Sums of squares for a spin-½ chain with YXY and Z terms

Each site n ∈ ℤ has a spin ½, with Pauli matrices Xₙ, Yₙ, Zₙ, and

H = Σₙ [−YₙXₙ₊₁Yₙ₊₂ + 0.5 Zₙ].

Bound the ground-state energy per site, e, by writing H as a constant plus squares.

Bounds are rounded outwards (lower ones down, upper ones up), but values after ≈ are rounded to the nearest. Gaps come from the printed numbers.

Term by term, e ≥ −1.5. Anticommuting terms do better: (−Y₁X₂Y₃ + 0.5Z₁)² = 1.25, so e ≥ −√1.25 ≥ −1.119.

A square A†A has a nonnegative mean, and a Pauli string's lies in [−1, 1]. Write ≃ for equality once summed over translates.
A = 7Z₁X₂ − 2X₁X₃ + 8iX₁Y₃ + 2Y₁Y₃ has A†A = 121 + 32Z₁ + 32Z₃ + 8Z₁Z₃ − 112Y₁X₂Y₃ ≃ 121 + 64Z₁ + 8Z₁Z₃ − 112Y₁X₂Y₃.
B = 2 − Z₁Z₃ − 2Y₂X₃Y₄ has B†B = 9 − 4Z₁Z₃ − 8Y₂X₃Y₄ ≃ 9 − 4Z₁Z₃ − 8Y₁X₂Y₃.
The summand of H is then ≃ (1/128) A†A + (1/64) B†B − 139/128, so e ≥ −139/128 ≈ −1.0859.

A better choice:
C = 5 + Z₂ + Z₃ − iX₁X₂Y₃ − 5Y₁X₂Y₃ has C†C = 53 + 10Z₁ + 10Z₂ + 10Z₃ + 2Z₂Z₃ − 2X₁X₂X₃ + 2X₁Y₂Y₃ − 50Y₁X₂Y₃ ≃ 53 + 30Z₁ + 2Z₁Z₂ − 2X₁X₂X₃ + 2X₁Y₂Y₃ − 50Y₁X₂Y₃.
D = 3 − Z₂ + 11Z₃ + iX₁X₂Y₃ + 2iX₁Y₂X₃ − 10iY₂Y₃Y₄ has D†D = 236 − 6Z₂ + 66Z₃ − 18Z₂Z₃ + 18X₁X₂X₃ − 42X₁Y₂Y₃ + 20X₂Y₃Y₄ − 220Y₂X₃Y₄ ≃ 236 + 60Z₁ − 18Z₁Z₂ + 18X₁X₂X₃ − 22X₁Y₂Y₃ − 220Y₁X₂Y₃.
The summand of H is then ≃ (1/72) C†C + (1/720) D†D − 383/360 − (1/360) Z₁Z₂ + (1/360) X₁X₂X₃ + (1/360) X₁Y₂Y₃, so e ≥ −383/360 − 1/360 − 1/360 − 1/360 = −193/180 ≈ −1.0722.

Matrix-product states of bond dimension χ give e ≤ −0.663 (χ = 2), −1.0419 (χ = 4), −1.042901 (χ = 8) and −1.042923 (χ = 16 to 32). From its unrounded means, the best has ⟨C†C⟩ = 0.164 and ⟨D†D⟩ = 13.5. With their weights these contribute 0.0023 + 0.0188 = 0.0211 to its excess of about 0.0293 over −193/180, and the leftover strings the rest. The best product state found has −0.594258, which puts the correlation energy at about 0.448665. Gaps to −1.042923 below are fractions of that.

A semidefinite program finds the best squares built from all strings, of limited length, in a window of sites, with leftover terms of H bounded by their size:

most factors | most sites spanned | window | strings | e ≥ | gap | time
1 | 1 | 4 | 13 | −1.5 | 102% | 0.01 s
1 | 1 | 12 | 37 | −1.5 | 102% | 0.01 s
2 | 2 | 4 | 40 | −1.058 | 3.4% | 0.02 s
2 | 2 | 10 | 112 | −1.0481 | 1.2% | 0.05 s
2 | 3 | 6 | 100 | −1.0465 | 0.80% | 0.04 s
3 | 3 | 4 | 112 | −1.0517 | 2.0% | 0.03 s
3 | 3 | 6 | 208 | −1.0465 | 0.80% | 0.1 s
2 | 3 | 10 | 184 | −1.04382 | 0.20% | 0.1 s
3 | 3 | 8 | 304 | −1.04323 | 0.068% | 0.6 s
3 | 3 | 12 | 496 | −1.042988 | 0.014% | 4 s
3 | 4 | 6 | 397 | −1.0465 | 0.80% | 0.4 s
4 | 4 | 6 | 640 | −1.0465 | 0.80% | 2 s

So −1.042988 ≤ e ≤ −1.042923. The lower bound comes from the row (3, 3, 12), by a separate certificate that is not printed. The row (2, 3, 10) falls from −1.04382 to −1.0442 when the squares may not use Yₙ anywhere, −1.0441 without YₙYₙ₊₁, −1.0440 without ZₙYₙ₊₁, −1.0440 without YₙZₙ₊₁, −1.0440 without XₙYₙ₊₁, −1.0440 without YₙXₙ₊₁, −1.0440 without Xₙ and −1.04388 without YₙYₙ₊₂. Other strings, which it uses no more than these, were not tested.

uncertified mean | best row's optimum | trial state
YₙXₙ₊₁Yₙ₊₂ | 0.954 | 0.954
Zₙ | −0.178 | −0.177
ZₙZₙ₊₁ | 0.063 | 0.061
XₙXₙ₊₁Xₙ₊₂ | −0.010 | −0.008
XₙYₙ₊₁Yₙ₊₂ | 0.031 | 0.029